Density-matrix bounds for InH₃⁻ as its In–H bonds stretch, (7e, 7o)

The model geometry is C3v, with these bond lengths in Å: each In–H 1.80. Angle: H1–In–H2 111°. From there In–H1, In–H2 and In–H3 are set to r = 1.5, 1.8, 2.2, 2.6, 3.1, 3.6 and 4.5 Å, the pieces moving rigidly. At each point H is the Coulomb Hamiltonian of 7 electrons in the 7 natural orbitals of a ²A′ CASSCF/def2-SVP (core potential on In) solution, with 9 inner orbitals (6 a′, 3 a″) kept full. This finite model is defined by its integrals in double precision, and its lower bounds say nothing about the continuum.

Orbitals at 1.8 Å (Cs labels; main atomic weights):
1 (a′): σ(In–H); H 1s 48%, In 5s 48%
2 (a′): σ(In–H1); H1 1s 42%, In 5p 37%
3 (a″): σ(In–H2, In–H3); H2/H3 1s 62%, In 5p 37%
4 (a′): on In; In 5p 77%, In 5s 16%
5 (a′): σ*(In–H); H 1s 45%, In 5s 34%
6 (a′): σ*(In–H1); In 5p 57%, H1 1s 24%
7 (a″): σ*(In–H2, In–H3); In 5p 57%, H2/H3 1s 36%

E(r) is H's lowest doublet eigenvalue, in millihartree (mEh) from −190.901 hartree. The correlation energy will mean its depth below Φ, the high-spin determinant of these orbitals with most weight in that state. How do the lower bounds hold up along this path, and what do they prove about its shape?

Energy bounds are rounded outwards (lower ones down, upper ones up). The gaps and percentages that follow come from the printed numbers.

⟨H⟩ is linear in the one- and two-electron density matrices (the moments), so its minimum under conditions that every state obeys is a lower bound, here certified in interval arithmetic. The minimizing moments are called the optimum. With annihilators a, occupations n = a†a and their total N, ⟨B†B⟩ ≥ 0 for any linear combination B of monomials aa (D), a†a† (Q) or a†a (G). For aaa (T1) or a†aa (T2), the three-electron terms cancel in ⟨B†B + BB†⟩ ≥ 0. With S_z = S = 1/2, the sum rules are ⟨X(N↑ − 4)⟩ = ⟨X(N↓ − 3)⟩ = ⟨XS₊⟩ = 0 for X = 1 or a†a.

Full CI gives the trial state Ψ (²A′), which is numerically exact, so the gaps below are the lower bounds' own slack.
r | natural occupations | weight of Φ | correlation energy | E ≤
1.5 Å | 1.99 1.98 1.98 1.00 0.02 0.02 0.02 | 0.97 | 39.6 | 36.822
1.8 Å | 1.98 1.97 1.97 1.00 0.04 0.02 0.02 | 0.96 | 46.2 | −46.383
2.2 Å | 1.97 1.94 1.94 1.01 0.07 0.04 0.04 | 0.92 | 63.1 | −12.935
2.6 Å | 1.95 1.89 1.89 1.02 0.10 0.08 0.08 | 0.85 | 88.9 | 46.628
3.1 Å | 1.96 1.82 1.82 1.03 0.14 0.14 0.10 | 0.75 | 119 | 103.396
3.6 Å | 1.96 1.74 1.74 1.03 0.22 0.22 0.09 | 0.66 | 148 | 141.550
4.5 Å | 1.96 1.63 1.59 1.00 0.41 0.37 0.04 | 0.62 | 154 | 178.067

Lower bounds, with each gap as a share of the correlation energy:
r | DQ | DQG | DQG+T1 | DQG+T1+T2
1.5 Å | 5.7 (79%) | 34.32 (6.3%) | 36.494 (0.83%) | 36.811 (0.028%)
1.8 Å | −74.6 (61%) | −49.39 (6.5%) | −46.843 (1.0%) | −46.403 (0.043%)
2.2 Å | −45.1 (51%) | −16.98 (6.4%) | −13.756 (1.3%) | −12.981 (0.073%)
2.6 Å | −1.3 (54%) | 40.68 (6.7%) | 45.189 (1.6%) | 46.535 (0.10%)
3.1 Å | 19.3 (71%) | 94.53 (7.5%) | 100.79 (2.2%) | 103.211 (0.16%)
3.6 Å | 0.7 (95%) | 131.36 (6.9%) | 138.04 (2.4%) | 141.223 (0.22%)
4.5 Å | −54 (151%) | 171.41 (4.3%) | 176.624 (0.94%) | 177.889 (0.12%)
mean seconds | 0.6 | 1 | 1.7 | 12

Next is the DQG optimum, uncertified. An eigenvalue is the least value of a condition's mean square over B with coefficients of norm 1 (– if above −10⁻⁵). At 3.6 Å another doublet is so close that the optimum may resemble a mixture of states.
r | DQG gap | largest difference from Ψ's occupations | T1 eigenvalue | T2 eigenvalue | gap closed by T1
1.5 Å | 2.502 | 0.0029 | −0.0032 | −0.0049 | 87%
1.8 Å | 3.007 | 0.0047 | −0.0046 | −0.0081 | 85%
2.2 Å | 4.045 | 0.0075 | −0.0079 | −0.013 | 80%
2.6 Å | 5.948 | 0.018 | −0.012 | −0.021 | 76%
3.1 Å | 8.866 | 0.022 | −0.020 | −0.033 | 71%
3.6 Å | 10.19 | 0.035 | −0.028 | −0.044 | 66%
4.5 Å | 6.657 | 0.029 | −0.042 | −0.070 | 78%

At 1.8 Å, Ψ has the leading weights |2221000⟩ 0.957, |1121110⟩ 0.0046, |1211101⟩ 0.0046 (digits are occupations of that point's natural orbitals, in order). The DQG optimum violates T1, for example on orbitals 1 [σ(In–H)], 4 [on In] and 6 [σ*(In–H1)]. Take B₁ = a₆↓a₄↓a₁↑ and B₂ = a₆↓a₄↓a₄↑ (braces are anticommutators).
rounded mean of | Ψ | DQG
{B₁†, B₁} = n₁↑n₄↓n₆↓ + (1−n₁↑)(1−n₄↓)(1−n₆↓) = 1 − n₁↑ − n₄↓ − n₆↓ + n₁↑n₄↓ + n₁↑n₆↓ + n₄↓n₆↓ | 0.0060 | 0.0045
{B₂†, B₂} = n₄↑n₄↓n₆↓ + (1−n₄↑)(1−n₄↓)(1−n₆↓) | 0.0020 | 0.0011
{B₁†, B₂} = [n₄↓n₆↓ − (1−n₄↓)(1−n₆↓)]a†₁↑a₄↑ = −(1 − n₄↓ − n₆↓)a†₁↑a₄↑ | −0.0031 | −0.0035
In the last column the cross term's size exceeds the Cauchy–Schwarz limit √(0.0045×0.0011) = 0.0022. For B = B₁ + B₂, ⟨B†B + BB†⟩ = 0.0045 + 0.0011 − 2×0.0035 = −0.0014, against 0.0018 in Ψ. Alone, this 2×2 block gains next to nothing.

That optimum also violates T2, for example on orbitals 4 [on In], 5 [σ*(In–H)], 6 [σ*(In–H1)] and 7 [σ*(In–H2, In–H3)]. Take B₁ = a†₇↑a₇↓a₆↓, B₂ = a†₆↑a₆↓a₄↓ and B₃ = a†₆↑a₆↓a₅↓.
rounded mean of | Ψ | DQG
{B₁†, B₁} = n₆↓(1−n₇↑)n₇↓ + (1−n₆↓)n₇↑(1−n₇↓) = n₇↑ − n₆↓n₇↑ + n₆↓n₇↓ − n₇↑n₇↓ | 0.0060 | 0.0059
{B₂†, B₂} = n₄↓(1−n₆↑)n₆↓ + (1−n₄↓)n₆↑(1−n₆↓) | 0.0062 | 0.0035
{B₃†, B₃} = n₅↓(1−n₆↑)n₆↓ + (1−n₅↓)n₆↑(1−n₆↓) | 0.0027 | 0.0014
{B₁†, B₂} = −[n₆↓ + (1−n₆↓)]a†₆↑a†₇↓a₇↑a₄↓ = −a†₆↑a†₇↓a₇↑a₄↓ | −0.0011 | −0.0010
{B₁†, B₃} = −[n₆↓ + (1−n₆↓)]a†₆↑a†₇↓a₇↑a₅↓ = −a†₆↑a†₇↓a₇↑a₅↓ | −0.0025 | −0.0021
{B₂†, B₃} = [(1−n₆↑)n₆↓ − n₆↑(1−n₆↓)]a†₄↓a₅↓ = −(n₆↑ − n₆↓)a†₄↓a₅↓ | −0.0020 | −0.0022
For B = B₁ + B₂ + 2B₃, the last column gives ⟨B†B + BB†⟩ = 0.0059 + 0.0035 + 4×0.0014 − 2×0.0010 − 4×0.0021 − 4×0.0022 = −0.0042, against 0.0028 in Ψ. Alone, this 3×3 block gains next to nothing.

At 3.6 Å, where the DQG gap is largest in mEh, Ψ has the leading weights |2221000⟩ 0.662, |2211010⟩ 0.057, |2121100⟩ 0.057. The DQG optimum violates T1, for example on orbitals 1 [In 5s], 6 [σ*(In–H2, In–H3)] and 7 [In 5p]. For B = a₇↑a₆↑a₁↓, {B†, B} = n₁↓n₆↑n₇↑ + (1−n₁↓)(1−n₆↑)(1−n₇↑) = 1 − n₁↓ − n₆↑ − n₇↑ + n₁↓n₆↑ + n₁↓n₇↑ + n₆↑n₇↑ has the mean 0.011 in Ψ, but −0.011 in that optimum. Alone, this inequality gives E ≥ 131.38, closing 0.2% of the gap.

That optimum also violates T2, for example on orbitals 1 [In 5s] and 4 [σ*(In–H)]. For B = a†₁↑a₄↓a₁↓, {B†, B} = (1−n₁↑)n₁↓n₄↓ + n₁↑(1−n₁↓)(1−n₄↓) = n₁↑ − n₁↑n₁↓ − n₁↑n₄↓ + n₁↓n₄↓ has the mean 0.003 in Ψ, but −0.005 in that optimum. Alone, this inequality gains next to nothing.

At 4.5 Å, Ψ has the leading weights |2221000⟩ 0.622, |2111110⟩ 0.149, |2201200⟩ 0.073. The DQG optimum violates T1, for example on orbitals 1 [In 5s], 5 [σ*(In–H2, In–H3)] and 7 [In 5p]. For B = a₇↑a₅↑a₁↓, {B†, B} = n₁↓n₅↑n₇↑ + (1−n₁↓)(1−n₅↑)(1−n₇↑) = 1 − n₁↓ − n₅↑ − n₇↑ + n₁↓n₅↑ + n₁↓n₇↑ + n₅↑n₇↑ has the mean 0.001 in Ψ, but −0.019 in that optimum. Alone, this inequality, the better of two tried, gives E ≥ 171.48, closing 1.1% of the gap.

One point's lower bound and another's upper bound enclose E(4.5 Å) − E(1.8 Å), which the trial energies put at 224.45.
conditions | at least | at most | width over that
DQG | 171.41 − (−46.383) = 217.793 | 178.067 − (−49.39) = 227.457 | 4.3%
DQG+T1 | 176.624 − (−46.383) = 223.007 | 178.067 − (−46.843) = 224.91 | 0.85%
DQG+T1+T2 | 177.889 − (−46.383) = 224.272 | 178.067 − (−46.403) = 224.47 | 0.088%
DQG proves that 1.8 Å is the lowest of these points in this orbital space, whereas DQ cannot rule out 4.5 Å.